XY network of five spins with a mode that stretches two bonds

With Pauli matrices X, Y, Z, and no cut-off on the quanta, whose energy is the unit,
H = h + a†a + gV(a + a†), g = 0.4,
h = Z₁ + Z₂ + Z₃ + Z₄ + Z₅ + X₁X₂ + Y₁Y₂ + X₂X₃ + Y₂Y₃ + X₂X₄ + Y₂Y₄ + X₂X₅ + Y₂Y₅ + X₄X₅ + Y₄Y₅,
V = X₁X₂ + Y₁Y₂ + X₄X₅ + Y₄Y₅.
Enclose the lowest energy E.

Bounds, which may include a small safety margin, are rounded outwards (lower ones down, upper ones up). Gaps come from the printed numbers.

h has the lowest level −6.627. With |A|² = A†A, dropping |a + gV|² leaves h − 0.16V² ≥ −8.046, where
V² = 4 − 2(Z₁Z₂ + Z₄Z₅) + 2(X₁X₂X₄X₅ + X₁X₂Y₄Y₅ + Y₁Y₂X₄X₅ + Y₁Y₂Y₄Y₅).
The bound ignores the commutators
C = [h, V] = −2i(X₁Z₂Y₃ − Y₁Z₂X₃ + X₁Z₂Y₄ − Y₁Z₂X₄ + X₁Z₂Y₅ − Y₁Z₂X₅ − X₂Y₄Z₅ − X₂Z₄Y₅ + Y₂X₄Z₅ + Y₂Z₄X₅),
D = [V, C] = −4(X₂X₃ + Y₂Y₃) − 8(X₂X₄ + Y₂Y₄ + X₂X₅ + Y₂Y₅) + 8(X₁Z₂X₄Z₅ + X₁Z₂Z₄X₅ + Y₁Z₂Y₄Z₅ + Y₁Z₂Z₄Y₅),
C†C = 40 − 8(Z₁Z₃ + Z₁Z₄ + Z₁Z₅ + Z₂Z₄ + Z₂Z₅ − X₃X₄ − Y₃Y₄ − X₃X₅ − Y₃Y₅) + 16(X₄X₅ + Y₄Y₅) + 16(X₁X₂X₄X₅ − X₁X₂Z₄Z₅ + Y₁Y₂Y₄Y₅ − Y₁Y₂Z₄Z₅) + 8(X₁Y₂X₄Y₅ + X₁Y₂Y₄X₅ + Y₁X₂X₄Y₅ + Y₁X₂Y₄X₅).

Eigenstates have ⟨[H, Va]⟩ = ⟨(C − V)a − gV²⟩ = 0. Adding cg times this and its adjoint turns the square into |a + g(1 − c)V − gcC|², and leaves h − g²[(1 + c²)V² − c(1 − c)D + c²C†C]. Its lowest level, a lower bound on E for any c, is at least −8.036 at c = 0.02, −8.032 at 0.03, −8.027 at 0.05, −8.030 at 0.1 and −8.055 at 0.15 (near the best of eleven values tried, 10 ms in all). For c = 0.05 the operator is
h − 0.1604V² + 0.0076D − 0.0004C†C = −0.6576 + Z₁ + Z₂ + Z₃ + Z₄ + Z₅ + X₁X₂ + Y₁Y₂ + 0.3208(Z₁Z₂ + Z₄Z₅) + 0.0032(Z₁Z₃ + Z₁Z₄ + Z₁Z₅ + Z₂Z₄ + Z₂Z₅ − X₃X₄ − Y₃Y₄ − X₃X₅ − Y₃Y₅) + 0.9696(X₂X₃ + Y₂Y₃) + 0.9392(X₂X₄ + Y₂Y₄ + X₂X₅ + Y₂Y₅) + 0.9936(X₄X₅ + Y₄Y₅) − 0.3272(X₁X₂X₄X₅ + Y₁Y₂Y₄Y₅) − 0.3208(X₁X₂Y₄Y₅ + Y₁Y₂X₄X₅) + 0.0064(X₁X₂Z₄Z₅ + Y₁Y₂Z₄Z₅) − 0.0032(X₁Y₂X₄Y₅ + X₁Y₂Y₄X₅ + Y₁X₂X₄Y₅ + Y₁X₂Y₄X₅) + 0.0608(X₁Z₂X₄Z₅ + X₁Z₂Z₄X₅ + Y₁Z₂Y₄Z₅ + Y₁Z₂Z₄Y₅).

The adiabatic bound works with the coordinate q = (a + a†)/2 instead. The zero-point energy of an oscillator of frequency κ gives a†a ≥ (1 − κ²)q² − (1 − κ)/2, and what is left can be minimized at each q. The lowest level of h + 0.8qV is concave in q, so it lies above its chords, and its slope is at most 3.2 in size. At q = −2, −1.75, …, 2 it is at least −7.094, −6.84, −6.627, −6.465, −6.363, −6.331, −6.368, −6.47, −6.628, −6.832, −7.241, −7.974, −8.719, −9.473, −10.234, −11.001, −11.772. With κ = 0.1 the worst piece is −5.632 − 3.068q + 0.99q² − 0.45, at q ≈ 1.549, so E ≥ −8.459. A finer and wider grid gives −8.458 at κ = 0.1, and a coherent state at q = 1.5 gives E ≤ −7.983.

Ritz gives −6.827 with 1 quantum, −7.351 with 2, −7.821 with 4 and −7.9899 with 8. From below, E ≥ x if every 32×32 pivot Fₙ = h + n − x − (n + 1)g²VFₙ₊₁⁻¹V is positive, where a completed square shows Fₙ ≥ n/2 for large n. With that and Ritz at 24 quanta, E is in [−7.9937905, −7.9937904] (70 ms). Relative to the shift from h's level (≈ 1.37) the gaps are 3.8% (square), 2.4% (commutator) and 34% (adiabatic).

uncertified means | h | V² | D | C†C
lowest level at c = 0 | −5.70 | 14.67 | 3.70 | 7.86
at c = 0.05 | −5.69 | 14.74 | 3.60 | 7.87
Ritz state, with ⟨a†a⟩ ≈ 2.3 | −5.65 | 14.90 | 3.34 | 8.00

As g varies, with the lower bounds on the left:
g | square | commutator (c) | adiabatic (κ) | E | coherent state
0.1 | −6.661 | −6.646 (0.15) | −6.727 (0.9) | [−6.641, −6.640] | −6.635
0.2 | −6.762 | −6.701 (0.15) | −6.879 (0.65) | [−6.682, −6.681] | −6.663
0.3 | −7.038 | −7.023 (0.1) | −7.438 (0.2) | [−6.997, −6.996] | −6.985
0.4 | −8.046 | −8.027 (0.05) | −8.458 (0.1) | [−7.994, −7.993] | −7.983
0.6 | −11.071 | −11.052 (0.05) | −11.505 (0.05) | [−11.021, −11.020] | −11.013
0.8 | −15.446 | −15.430 (0.03) | −15.903 (0) | [−15.406, −15.405] | −15.399